Two-photon Rabi model: lowest level of a sector

A doublet (σz = ±1, σ₊ = σ₋† = |↑⟩⟨↓|) couples to an untruncated oscillator a. In units of a's quantum,
H = a†a + σz + 0.4(a² + a†²)(σ₊ + σ₋).
Enclose the lowest energy E among the states that H connects to |0,↓⟩ (no quanta).

Bounds are rounded outwards (lower ones down, upper ones up). Gaps, misses and percentage errors come from the printed numbers.

a²σ₊ annihilates |0,↓⟩, and a†²σ₊ and a†²σ₋ alternately generate |0,↓⟩, |2,↑⟩, |4,↓⟩, |6,↑⟩, |8,↓⟩, …. In this chain d(n) = ⟨n|H|n⟩ and β(n) = ⟨n−1|H|n⟩², counting sites from 0.
|4j,↓⟩: d(2j) = 4j − 1, β(2j) = 0.16(4j)(4j−1).
|4j+2,↑⟩: d(2j+1) = (4j+2) + 1 = 4j + 3, β(2j+1) = 0.16(4j+2)(4j+1).
Thus d = −1, 3, 3, 7, 7, 11, 11, 15, … and β = 0, 0.32, 1.92, 4.8, 8.96, 14.4, 21.12, 29.12, ….

For any weight q > 0, a link can lower the energy by at most qψ(n)² + (β/q)ψ(n−1)², by a completed square. So H ≥ diag R, with R(n) = d(n) − q(n) − β(n+1)/q(n+1) and q(0) = 0. The weights q(2j) = 0.8(4j) and q(2j+1) = 0.8(4j+2) give
R(2j) = 4j − 1 − 0.8(4j) − 0.2(4j+1) = −1.2,
R(2j+1) = 4j + 3 − 0.8(4j+2) − 0.2(4j+3) = 0.8.
So R = −1.2, 0.8, −1.2, 0.8, −1.2, … and E ≥ R(0) = −1.2.

Now keep sites 0 to 4 exact. For the tail, q(2j) = 0.64(4j) and q(2j+1) = 0.64(4j+2) give
R(2j) = 4j − 1 − 0.64(4j) − 0.25(4j+1) = 0.44j − 1.25,
R(2j+1) = 4j + 3 − 0.64(4j+2) − 0.25(4j+3) = 0.44j + 0.97.
Beyond site 4, R(n) ≥ R(6) = 0.07 ≥ x = −1.0911, so there the pivots of H − x, eliminated inwards by p(n) = d(n) − x − β(n+1)/p(n+1), are at least q(n). From q(5) = 6.4, rounding down:
p(4): 8.0911 − 14.4/6.4 → 5.8411
p(3): 8.0911 − 8.96/5.8411 → 6.5571
p(2): 4.0911 − 4.8/6.5571 → 3.359
p(1): 4.0911 − 1.92/3.359 → 3.5195
p(0): 0.0911 − 0.32/3.5195 → 0.0001
All are positive, so E ≥ −1.0911. The state ψ = (200, −32, 13, −4, 2) has Σψ² = 41213 and Σdψ² = −40000 + 3072 + 507 + 112 + 28 = −36281, and the links subtract 2(6400√0.32 + 416√1.92 + 52√4.8 + 8√8.96) ≥ 8669.3, so ⟨H⟩ ≤ (−36281 − 8669.3)/41213 ≤ −1.0906.

The coupling lowers the level by S = d(0) − E ≈ 0.0908. Each row is a separate certificate, whose pivots keep more digits than the worked ones.
last site kept | lower (pivots) | upper (chain cut there) | gap/S | time
1 | −1.096 | −1.078 | 0.20 | 3 ms
2 | −1.0937 | −1.0884 | 0.058 | 3 ms
4 | −1.09093 | −1.09073 | 0.0022 | 3 ms
5 | −1.090851 | −1.090819 | 3.5e-4 | 4 ms
7 | −1.0908422 | −1.0908406 | 1.8e-5 | 4 ms
9 | −1.090841710 | −1.090841631 | 8.7e-7 | 3 ms

The bound −1.2 misses by 120% of S, of which 47% is ⟨R⟩ − R(0) and 53% the dropped squares. Uncertified, ⟨a†a⟩ ≈ 0.0704 and ⟨σz⟩ ≈ −0.949.

Second-order perturbation theory about site 0 gives −1 − 0.32/4 ≈ −1.0800, which is too high by 12% of S. Fourth order adds (0.32/4²)(0.32/4 − 1.92/4) ≈ −0.0080, and the sum, −1.0880, is too high by 3.1% of S. Without the odd links (rotating-wave approximation) the lowest level is the unpaired |0,↓⟩, at −1, which is too high by 100% of S.